Gap of a frustration-free condensate with 4 modes

N bosons with annihilators a, b, c, d have the Hamiltonian H/N, where H = B₁†B₁ + 3B₂†B₂ + 3B₃†B₃ + B₄†B₄ + B₅†B₅ + 3B₆†B₆ + B₇†B₇ and
B₁ = a² − ab
B₂ = a² − b²
B₃ = ab − b²
B₄ = ac − bc
B₅ = ad − bd
B₆ = ad − c²
B₇ = bd − c²
Bound the least nonzero level Δ as N → ∞.

All bounds are rounded outwards (lower ones down, upper ones up). The percentage width comes from the printed bounds.

H is a sum of positive terms hᵢⱼ, one for each pair of particles. On monomials in the creation operators it acts by differentiation, and is an integer matrix. It conserves n(c) + 2n(d). Two particles: H = [[8,−1,−6], [−2,4,−6], [−6,−3,12]] on a²,ab,b²; H = [[1,−1], [−1,1]] on ac,bc; H = [[4,−1,−6], [−1,2,−2], [−3,−1,8]] on ad,bd,c²; and H = 0 on any other pair. So a pair term has norm at most 16.899.

Upper bounds. A condensate φ on which every B vanishes has zero energy. Move one boson to an eigenvector of the weighted sum of ∇B∇Bᵀ/|φ|². That state is an eigenstate of H/N up to an error of order 1/√N, so each nonzero eigenvalue x is at least Δ. A search for condensates with low x gave these examples. By amplitudes a:b:c:d,
0:0:0:1 has [[4,−1,0,0], [−1,2,0,0], [0,0,0,0], [0,0,0,0]], x²(x² − 6x + 7) = 0, so Δ ≤ 3 − √2 ≤ 1.58579.
1:1:0:0 has [[8,−8,0,0], [−8,8,0,0], [0,0,0,0], [0,0,0,2]], x²(x − 2)(x − 16) = 0, so Δ ≤ 2.
1:1:6:36 has [[2618,−674,−648,54], [−674,1322,−216,18], [−648,−216,288,−24], [54,18,−24,2]]/667, x²(15341x² − 97290x + 126880) = 0, so Δ ≤ 1.836.
1:1:1:1 has [[21,−18,−6,3], [−18,19,−2,1], [−6,−2,16,−8], [3,1,−8,4]]/4, x²(16x² − 240x + 825) = 0, so Δ ≤ (30 − 5√3)/4 ≤ 5.335.
1:1:2:4 has [[42,−18,−24,6], [−18,26,−8,2], [−24,−8,32,−8], [6,2,−8,2]]/11, x²(121x² − 1122x + 2400) = 0, so Δ ≤ (51 − √201)/11 ≤ 3.348.

Lower bounds. H² sums products of pair terms that coincide (≥ 0), share one particle (T) or are disjoint (R ≥ 0). If T + tR ≥ κH for n particles and some fixed t, averaging over the n-subsets of N particles gives T + tR(n − 3)/(N − 3) ≥ κH(N − 2)/(n − 2). For large N the left side is at most H², so Δ ≥ κ/(n − 2). For n = 3, κ is the least generalized eigenvalue away from the zero mode. On the classes of connected states on which H acts:
a³,a²b,ab²,b³: H = [[24,−2,−6,0], [−6,16,−8,−18], [−18,−8,20,−18], [0,−6,−6,36]], T = [[390,−44,−134,144], [−132,266,−72,−450], [−402,−72,410,−612], [144,−150,−204,918]], κ³ − 57κ² + 1024κ − 5904 = 0, κ = 13.79
a²c,abc,b²c: H = [[10,−2,−6], [−4,6,−8], [−6,−4,14]], T = [[38,−12,−14], [−24,36,−48], [−14,−24,62]], (13κ − 45)(κ − 6) = 0, κ = 45/13
a²d,abd,ac²,b²d,bc²: H = [[16,−2,−6,−6,0], [−4,10,−2,−8,−6], [−6,−1,10,0,−2], [−6,−4,0,16,−2], [0,−3,−2,−2,10]], T = [[164,−28,−82,−62,36], [−56,82,10,−88,−30], [−82,5,54,48,−30], [−62,−44,48,116,−14], [36,−15,−30,−14,38]], 911κ⁴ − 21904κ³ + 161078κ² − 354880κ + 147051 = 0, κ = 0.5351
acd,bcd,c³: H = [[5,−2,−18], [−2,3,−6], [−3,−1,24]], T = [[46,4,−300], [4,10,−84], [−50,−14,384]], 11κ² − 204κ + 444 = 0, κ = 2.518
ad²,bd²,c²d: H = [[8,−2,−6], [−2,4,−2], [−6,−2,8]], T = [[34,−12,−22], [−12,10,2], [−22,2,20]], κ² − 6κ + 7 = 0, κ = 3 − √2
So Δ ≥ 0.535.
For n = 4, t = 1, κ is the least generalized eigenvalue away from the zero mode. On the worst classes of connected states on which H acts:
a³d,a²bd,a²c²,ab²d,abc²,b³d,b²c²: H = [[36,−3,−6,−6,0,0,0], [−9,26,−2,−10,−6,−18,0], [−9,−1,20,0,−3,0,−6], [−18,−10,0,28,−2,−21,−6], [0,−6,−6,−2,16,0,−10], [0,−6,0,−7,0,42,−2], [0,0,−6,−3,−5,−3,24]], T + R = [[1074,−132,−260,−240,48,180,72], [−396,698,12,−276,−156,−672,168], [−390,6,316,88,−74,36,−120], [−720,−276,176,842,16,−1020,−180], [144,−156,−148,16,236,180,−260], [180,−224,24,−340,60,1410,−76], [108,84,−120,−90,−130,−114,396]], κ = 3.186
a²cd,abcd,ac³,b²cd,bc³: H = [[18,−3,−18,−6,0], [−6,12,−6,−10,−18], [−6,−1,27,0,−3], [−6,−5,0,18,−6], [0,−3,−3,−2,27]], T + R = [[310,−46,−582,−72,144], [−92,190,−30,−140,−414], [−194,−5,594,52,−138], [−72,−70,156,206,−138], [48,−69,−138,−46,546]], κ = 6.923
a²d²,abd²,ac²d,b²d²,bc²d,c⁴: H = [[24,−3,−6,−6,0,0], [−6,16,−2,−10,−6,0], [−12,−2,14,0,−3,−36], [−6,−5,0,20,−2,0], [0,−6,−3,−4,12,−12], [0,0,−3,0,−1,48]], T + R = [[460,−84,−152,−120,48,216], [−168,244,8,−216,−72,144], [−304,8,266,104,−26,−1776], [−120,−108,52,268,−20,24], [96,−72,−26,−40,114,−528], [36,12,−148,4,−44,1920]], κ = 3.591
acd²,bcd²,c³d: H = [[9,−3,−18], [−3,5,−6], [−6,−2,24]], T + R = [[126,−4,−366], [−4,30,−78], [−122,−26,444]], 9κ² − 219κ + 941 = 0, κ = (73 − √1565)/6
ad³,bd³,c²d²: H = [[12,−3,−6], [−3,6,−2], [−9,−3,8]], T + R = [[102,−36,−44], [−36,30,4], [−66,6,40]], κ² − 12κ + 28 = 0, κ = 6 − 2√2
So Δ ≥ 1.58578.

Lower bounds on Δ as n grows. Knabe's version uses only the n-particle gap ε and the pair term's norm, and the other columns are κ/(n − 2):
n | largest matrix | gap ε of H ≥ | Knabe (ε − 16.899)/(n − 2) | t = 0 | t = 1 | t = 100 | seconds
3 | 5 | 5.369 | none | 0.535 | 0.535 | 0.535 | 0.05
4 | 7 | 8.309 | none | 1.20 | 1.58578 | 1.58578 | 0.08
5 | 9 | 10.34 | none | 1.48 | 1.58578 | 1.58578 | 0.1
7 | 15 | 14 | none | 1.58578 | 1.58578 | 1.58578 | 0.1
10 | 26 | 19.08 | 0.272 | 1.58578 | 1.58578 | 1.58578 | 0.2
15 | 51 | 27.23 | 0.794 | 1.58578 | 1.58578 | 1.58578 | 0.3
25 | 126 | 43.25 | 1.14 | 1.58578 | 1.58578 | 1.58578 | 2

So 1.58578 ≤ Δ ≤ 1.58579, a width of under 0.001% of the upper bound. A worst state (uncertified) at n = 25, t = 100 has mean composition <1:3:1:96%, against 0:0:0:100% for the best condensate above.